Seven impenetrable particles of unequal masses

Point particles of masses 1, 1, 1, 3, 1, 3 and 1 keep that order in a hard box of length 1. H = −Σ(1/mᵢ)∂ᵢ², and ψ vanishes at every contact, so this is a billiard in a 7-simplex. Bound its ground energy E, in units of π².

Bounds are rounded outwards (lower ones down, upper ones up). Percentages come from the printed bounds.

Equal masses m are free fermions with E = 140/m, and adding mass lowers E, so 140/3 ≤ E ≤ 140.

Let s₀, …, s₇ be the gaps. Their product φ is positive, and its local energy Hφ/φ, whose minimum is a lower bound (Barta), is 2/(s₀s₁) + 2/(s₁s₂) + 2/(s₂s₃) + 2/(3s₃s₄) + 2/(s₄s₅) + 2/(3s₅s₆) + 2/(s₆s₇). Apply AM–GM with the weights (7, 5, 6, 3, 7, 2, 8)/38. The resulting monomial is least at s = (7, 12, 11, 9, 10, 9, 10, 8)/76, so π²E ≥ 8×38³/(5⁵·6⁸·7²¹·8¹⁶·9²¹·10²⁰·11¹¹·12¹²)^(1/38), or E ≥ 70.65.

Dropping the kinetic energy of every (k + 1)-th particle turns it into a wall that may stand anywhere. A block between walls costs e/length², and by Hölder the blocks together cost at least (Σ∛e)³. Unequal blocks are triangles and tetrahedra, certified by finite elements. Their e and all cube roots are rounded down.

k | frozen particles | blocks' masses and e | cost
1 | 1, 3, 5, 7 | (1) 1; (3) 1/3; (3) 1/3 | (1 + 0.693 + 0.693)³ ≥ 13.58
1 | 2, 4, 6 | (1) 1; (1) 1; (1) 1; (1) 1 | (1 + 1 + 1 + 1)³ ≥ 64.00
2 | 1, 4, 7 | (1, 1) 5; (1, 3) 3.111 | (1.709 + 1.459)³ ≥ 31.79
2 | 2, 5 | (1) 1; (1, 3) 3.111; (3, 1) 3.111 | (1 + 1.459 + 1.459)³ ≥ 60.14
2 | 3, 6 | (1, 1) 5; (3, 1) 3.111; (1) 1 | (1.709 + 1.459 + 1)³ ≥ 72.40
3 | 1, 5 | (1, 1, 3) 10.12; (3, 1) 3.111 | (2.163 + 1.459)³ ≥ 47.51
3 | 2, 6 | (1) 1; (1, 3, 1) 10.83; (1) 1 | (1 + 2.212 + 1)³ ≥ 74.72
3 | 3, 7 | (1, 1) 5; (3, 1, 3) 7.028 | (1.709 + 1.915)³ ≥ 47.59
3 | 4 | (1, 1, 1) 14; (1, 3, 1) 10.83 | (2.410 + 2.212)³ ≥ 98.73

Each particle moves in k of its k + 1 rows, so E ≥ 13.58 + 64.00 ≥ 77.58, E ≥ (31.79 + 60.14 + 72.40)/2 ≥ 82.16 and E ≥ (47.51 + 74.72 + 47.59 + 98.73)/3 ≥ 89.51. From above, try Πsᵃ, with a power a for each gap.

gap | adjacent Σ1/m | a | Σ(1/m)/(2a − 1) | mean s
s₀ | 1 | 5/4 | 2/3 | 3.5/29 = 0.121
s₁ | 1 + 1 = 2 | 3/2 | 1 | 4/29 = 0.138
s₂ | 1 + 1 = 2 | 3/2 | 1 | 4/29 = 0.138
s₃ | 1 + 1/3 = 4/3 | 5/4 | 8/9 | 3.5/29 = 0.121
s₄ | 1/3 + 1 = 4/3 | 5/4 | 8/9 | 3.5/29 = 0.121
s₅ | 1 + 1/3 = 4/3 | 5/4 | 8/9 | 3.5/29 = 0.121
s₆ | 1/3 + 1 = 4/3 | 5/4 | 8/9 | 3.5/29 = 0.121
s₇ | 1 | 5/4 | 2/3 | 3.5/29 = 0.121

With Σ(2a + 1) = 29 and the fourth column's sum, Dirichlet's integral gives π²E ≤ 28×27×(62/9)/4. A polynomial factor improves on it:

degree | terms | E ≤ | excess over 98.73 | time
0 | 1 | 132.0 | 34% | 7 ms
1 | 8 | 131.1 | 33% | 8 ms
2 | 36 | 119.6 | 21% | 10 ms
3 | 120 | 117.4 | 19% | 40 ms

So 98.73 ≤ E ≤ 117.4, where the lower bound is the cost of freezing particle 4, since each row is a bound by itself. The last trial state has the mean gaps (0.112, 0.142, 0.143, 0.125, 0.123, 0.123, 0.121, 0.111).